Density-matrix bounds for HSiAs as As–Si–H bends, (8e, 8o)

The model geometry is linear, with these bond lengths in Å: Si–As 2.05; Si–H 1.49. From there the angle As–Si–H is set to θ = 90°, 105°, 120°, 135°, 150°, 165° and 180°. At each point H is the Coulomb Hamiltonian of 8 electrons in the 8 natural orbitals of a ¹A′ CASSCF/cc-pVDZ solution, with 20 inner orbitals (15 a′, 5 a″) kept full. This finite model is defined by its integrals in double precision, and its lower bounds say nothing about the continuum.

Orbitals at 165° (Cs labels; main atomic weights):
1 (a′): σ(Si–H); H 1s 41%, Si 3s 36%
2 (a′): σ(Si–As); As 4p 51%, Si 3p 24%
3 (a″): π(Si–As); As 4p 57%, Si 3p 42%
4 (a′): in-plane π(Si–As); As 4p 53%, Si 3p 40%
5 (a′): in-plane π*(Si–As); Si 3p 48%, As 4p 44%
6 (a″): π*(Si–As); Si 3p 57%, As 4p 42%
7 (a′): σ*(Si–As, Si–H); Si 3s 36%, As 4p 28%, H 1s 22%
8 (a′): σ*(Si–As, Si–H); Si 3p 45%, H 1s 24%, non-valence 10%

E(θ) is H's lowest singlet eigenvalue, in millihartree (mEh) from −2523.613 hartree. The correlation energy will mean its depth below the restricted Hartree–Fock solution of H that is reached from Φ, the closed-shell determinant of these orbitals with most weight in that state. How do the lower bounds hold up along this path, and do MP2 or coupled cluster fall below them?

Energy bounds are rounded outwards (lower ones down, upper ones up), and MP2, CCSD and CCSD(T) energies towards E. The bounds' gaps, and the percentages that follow, come from the printed numbers.

⟨H⟩ is linear in the one- and two-electron density matrices (the moments), so its minimum under conditions that every state obeys is a lower bound, here certified in interval arithmetic. The minimizing moments are called the optimum. With annihilators a, occupations n = a†a and their total N, ⟨B†B⟩ ≥ 0 for any linear combination B of monomials aa (D), a†a† (Q) or a†a (G). For aaa (T1) or a†aa (T2), the three-electron terms cancel in ⟨B†B + BB†⟩ ≥ 0. The moments are spin-invariant, and obey the sum rules ⟨X(N − 8)⟩ = ⟨XS_z⟩ = 0 for X = 1 or a†a.

Full CI gives the trial state Ψ (¹A′), which is numerically exact, so the gaps below are the lower bounds' own slack.
θ | natural occupations | weight of Φ | correlation energy | E ≤
90° | 1.98 1.96 1.91 1.86 0.14 0.09 0.03 0.02 | 0.86 | 90.2 | −69.403
105° | 1.98 1.96 1.90 1.83 0.17 0.10 0.03 0.02 | 0.85 | 96.9 | −78.885
120° | 1.98 1.96 1.90 1.84 0.17 0.10 0.03 0.02 | 0.85 | 100 | −87.546
135° | 1.98 1.96 1.90 1.86 0.15 0.10 0.04 0.02 | 0.86 | 101 | −93.968
150° | 1.97 1.96 1.90 1.88 0.13 0.10 0.04 0.02 | 0.87 | 101 | −98.167
165° | 1.97 1.96 1.90 1.90 0.11 0.10 0.05 0.01 | 0.87 | 100 | −100.465
180° | 1.97 1.95 1.91 1.91 0.10 0.10 0.06 0.01 | 0.88 | 99.9 | −101.185

Lower bounds, with each gap as a share of the correlation energy:
θ | DQ | DQG | DQG+T1 | DQG+T1+T2
90° | −519 (498%) | −90.0 (23%) | −77.31 (8.8%) | −70.426 (1.1%)
105° | −524 (459%) | −98.12 (20%) | −86.36 (7.7%) | −79.928 (1.1%)
120° | −533 (445%) | −105.51 (18%) | −94.64 (7.1%) | −88.599 (1.1%)
135° | −544 (446%) | −110.38 (16%) | −100.60 (6.6%) | −95.023 (1.0%)
150° | −556 (453%) | −113.01 (15%) | −104.34 (6.1%) | −99.212 (1.0%)
165° | −567 (467%) | −114.20 (14%) | −106.32 (5.9%) | −101.494 (1.0%)
180° | −572 (471%) | −114.54 (13%) | −106.93 (5.8%) | −102.209 (1.0%)
mean seconds | 0.1 | 0.2 | 0.5 | 4.0

Next is the DQG optimum, uncertified. An eigenvalue is the least value of a condition's mean square over B with coefficients of norm 1 (– if above −10⁻⁵).
θ | DQG gap | largest difference from Ψ's occupations | T1 eigenvalue | T2 eigenvalue | gap closed by T1
90° | 20.597 | 0.032 | −0.020 | −0.028 | 62%
105° | 19.235 | 0.036 | −0.019 | −0.026 | 61%
120° | 17.964 | 0.037 | −0.018 | −0.024 | 61%
135° | 16.412 | 0.034 | −0.018 | −0.022 | 60%
150° | 14.843 | 0.028 | −0.016 | −0.020 | 58%
165° | 13.735 | 0.020 | −0.015 | −0.019 | 57%
180° | 13.355 | 0.016 | −0.014 | −0.018 | 57%

At 90°, where the DQG gap is largest in mEh, Ψ has the leading weights |22220000⟩ 0.864, |22202000⟩ 0.037, |22111100⟩ 0.027 (digits are occupations of that point's natural orbitals, in order). The DQG optimum violates T1, for example on orbitals 3 [π(Si–As)], 4 [in-plane π(Si–As)] and 6 [π*(Si–As)]. Take B₁ = a₆↑a₄↓a₃↑ and B₂ = a₆↓a₄↑a₃↑ (braces are anticommutators).
rounded mean of | Ψ | DQG
{B₁†, B₁} = n₃↑n₄↓n₆↑ + (1−n₃↑)(1−n₄↓)(1−n₆↑) = 1 − n₃↑ − n₄↓ − n₆↑ + n₃↑n₄↓ + n₃↑n₆↑ + n₄↓n₆↑ | 0.010 | 0.007
{B₂†, B₂} = n₃↑n₄↑n₆↓ + (1−n₃↑)(1−n₄↑)(1−n₆↓) | 0.008 | 0.001
{B₁†, B₂} = [n₃↑ + (1−n₃↑)]a†₄↓a†₆↑a₆↓a₄↑ = a†₄↓a†₆↑a₆↓a₄↑ | 0.004 | 0.009
In the last column the cross term's size exceeds the Cauchy–Schwarz limit √(0.007×0.001) = 0.003. For B = B₁ − B₂, ⟨B†B + BB†⟩ = 0.007 + 0.001 − 2×0.009 = −0.010, against 0.010 in Ψ. Alone, this 2×2 block gains next to nothing.

That optimum also violates T2, for example on orbitals 4 [in-plane π(Si–As)], 5 [mixed] and 6 [π*(Si–As)]. Take B₁ = a†₄↓a₅↑a₄↑ and B₂ = a†₆↓a₆↑a₅↑.
rounded mean of | Ψ | DQG
{B₁†, B₁} = n₄↑(1−n₄↓)n₅↑ + (1−n₄↑)n₄↓(1−n₅↑) = n₄↓ − n₄↑n₄↓ + n₄↑n₅↑ − n₄↓n₅↑ | 0.011 | 0.010
{B₂†, B₂} = n₅↑n₆↑(1−n₆↓) + (1−n₅↑)(1−n₆↑)n₆↓ | 0.008 | −0.001
{B₁†, B₂} = −[n₅↑ + (1−n₅↑)]a†₄↑a†₆↓a₆↑a₄↓ = −a†₄↑a†₆↓a₆↑a₄↓ | −0.004 | −0.009
The last column's −0.001 for B₂ is already impossible, and the cross term makes it worse. For B = B₁ + B₂, ⟨B†B + BB†⟩ = 0.010 − 0.001 − 2×0.009 = −0.009, against 0.011 in Ψ. Alone, this 2×2 block gains next to nothing.

At 165°, Ψ has the leading weights |22220000⟩ 0.873, |22202000⟩ 0.027, |22111100⟩ 0.023. The DQG optimum violates T2, for example on orbitals 1 [σ(Si–H)], 2 [σ(Si–As)] and 7, 8 [σ*(Si–As, Si–H)]. Take B₁ = a†₁↓a₈↑a₂↑, B₂ = a†₂↓a₇↑a₁↑ and B₃ = a†₁↓a₇↑a₂↑, with {B₁†, B₂} = 0.
rounded mean of | Ψ | DQG
{B₁†, B₁} = (1−n₁↓)n₂↑n₈↑ + n₁↓(1−n₂↑)(1−n₈↑) = n₁↓ − n₁↓n₂↑ − n₁↓n₈↑ + n₂↑n₈↑ | 0.0199 | 0.0164
{B₂†, B₂} = n₁↑(1−n₂↓)n₇↑ + (1−n₁↑)n₂↓(1−n₇↑) | 0.0128 | 0.0107
{B₃†, B₃} = (1−n₁↓)n₂↑n₇↑ + n₁↓(1−n₂↑)(1−n₇↑) | 0.0098 | 0.0062
{B₁†, B₃} = [(1−n₁↓)n₂↑ − n₁↓(1−n₂↑)]a†₈↑a₇↑ = −(n₁↓ − n₂↑)a†₈↑a₇↑ | −0.0074 | −0.0086
{B₂†, B₃} = −[n₇↑ + (1−n₇↑)]a†₁↑a†₁↓a₂↓a₂↑ = −a†₁↑a†₁↓a₂↓a₂↑ | −0.0054 | −0.0090
For B = B₁ + B₂ + 2B₃, the last column gives ⟨B†B + BB†⟩ = 0.0164 + 0.0107 + 4×0.0062 − 4×0.0086 − 4×0.0090 = −0.0185, against 0.0207 in Ψ. Alone, this 3×3 block gives E ≥ −114.07, closing 0.9% of the gap.

That optimum also violates T1, for example on orbitals 1 [σ(Si–H)], 3 [π(Si–As)] and 6 [π*(Si–As)]. Take B₁ = a₆↑a₁↓a₁↑ and B₂ = a₆↑a₃↓a₃↑.
rounded mean of | Ψ | DQG
{B₁†, B₁} = n₁↑n₁↓n₆↑ + (1−n₁↑)(1−n₁↓)(1−n₆↑) = 1 − n₁↑ − n₁↓ − n₆↑ + n₁↑n₁↓ + n₁↑n₆↑ + n₁↓n₆↑ | 0.0525 | 0.0472
{B₂†, B₂} = n₃↑n₃↓n₆↑ + (1−n₃↑)(1−n₃↓)(1−n₆↑) | 0.0032 | −0.0002
{B₁†, B₂} = [n₆↑ + (1−n₆↑)]a†₁↑a†₁↓a₃↓a₃↑ = a†₁↑a†₁↓a₃↓a₃↑ | 0.0046 | 0.0105
The last column's −0.0002 for B₂ is already impossible, and the cross term makes it worse. For B = B₁ − 3B₂, ⟨B†B + BB†⟩ = 0.0472 − 9×0.0002 − 6×0.0105 = −0.0176, against 0.0537 in Ψ. Alone, this 2×2 block gains next to nothing.

At 180°, Ψ has the leading weights |22220000⟩ 0.875, |22022000⟩ 0.023, |22200200⟩ 0.023. The DQG optimum violates T1, for example on orbitals 1 [σ(Si–H)], 2 [σ(Si–As)] and 7, 8 [σ*(Si–As, Si–H)]. Take B₁ = a₈↑a₇↑a₁↑ and B₂ = a₈↑a₇↑a₂↑.
rounded mean of | Ψ | DQG
{B₁†, B₁} = n₁↑n₇↑n₈↑ + (1−n₁↑)(1−n₇↑)(1−n₈↑) = 1 − n₁↑ − n₇↑ − n₈↑ + n₁↑n₇↑ + n₁↑n₈↑ + n₇↑n₈↑ | 0.0027 | 0.0018
{B₂†, B₂} = n₂↑n₇↑n₈↑ + (1−n₂↑)(1−n₇↑)(1−n₈↑) | 0.0043 | 0.0002
{B₁†, B₂} = [n₇↑n₈↑ − (1−n₇↑)(1−n₈↑)]a†₁↑a₂↑ = −(1 − n₇↑ − n₈↑)a†₁↑a₂↑ | 0.0031 | 0.0047
In the last column the cross term's size exceeds the Cauchy–Schwarz limit √(0.0018×0.0002) = 0.0006. For B = B₁ − B₂, ⟨B†B + BB†⟩ = 0.0018 + 0.0002 − 2×0.0047 = −0.0074, against 0.0008 in Ψ. Alone, this 2×2 block, the better of two tried, gives E ≥ −113.71, closing 6.2% of the gap.

MP2, CCSD (iterated from the CISD amplitudes) and CCSD(T) are floating-point values for the same H, on the restricted Hartree–Fock solution that Φ relaxes to.
θ | HOMO–LUMO gap (hartree) | MP2 | CCSD | CCSD(T)
90° | 0.34 | −40.9 | −65.4 | −68.39
105° | 0.33 | −50.2 | −75.0 | −77.94
120° | 0.33 | −62.4 | −84.4 | −86.47
135° | 0.34 | −72.8 | −91.4 | −92.70
150° | 0.36 | −79.8 | −95.9 | −96.78
165° | 0.38 | −83.5 | −98.3 | −99.04
180° | 0.40 | −84.7 | −99.0 | −99.75
All the values shown lie above the upper bounds, and so above E.

One point's lower bound and another's upper bound enclose E(90°) − E(180°), which the trial energies put at 31.782.
conditions | at least | at most | width over that
DQG | −90.0 − (−101.185) = 11.185 | −69.403 − (−114.54) = 45.137 | 107%
DQG+T1 | −77.31 − (−101.185) = 23.875 | −69.403 − (−106.93) = 37.527 | 43%
DQG+T1+T2 | −70.426 − (−101.185) = 30.759 | −69.403 − (−102.209) = 32.806 | 6.4%
Even the last rung cannot show that 180° is lower than 165°.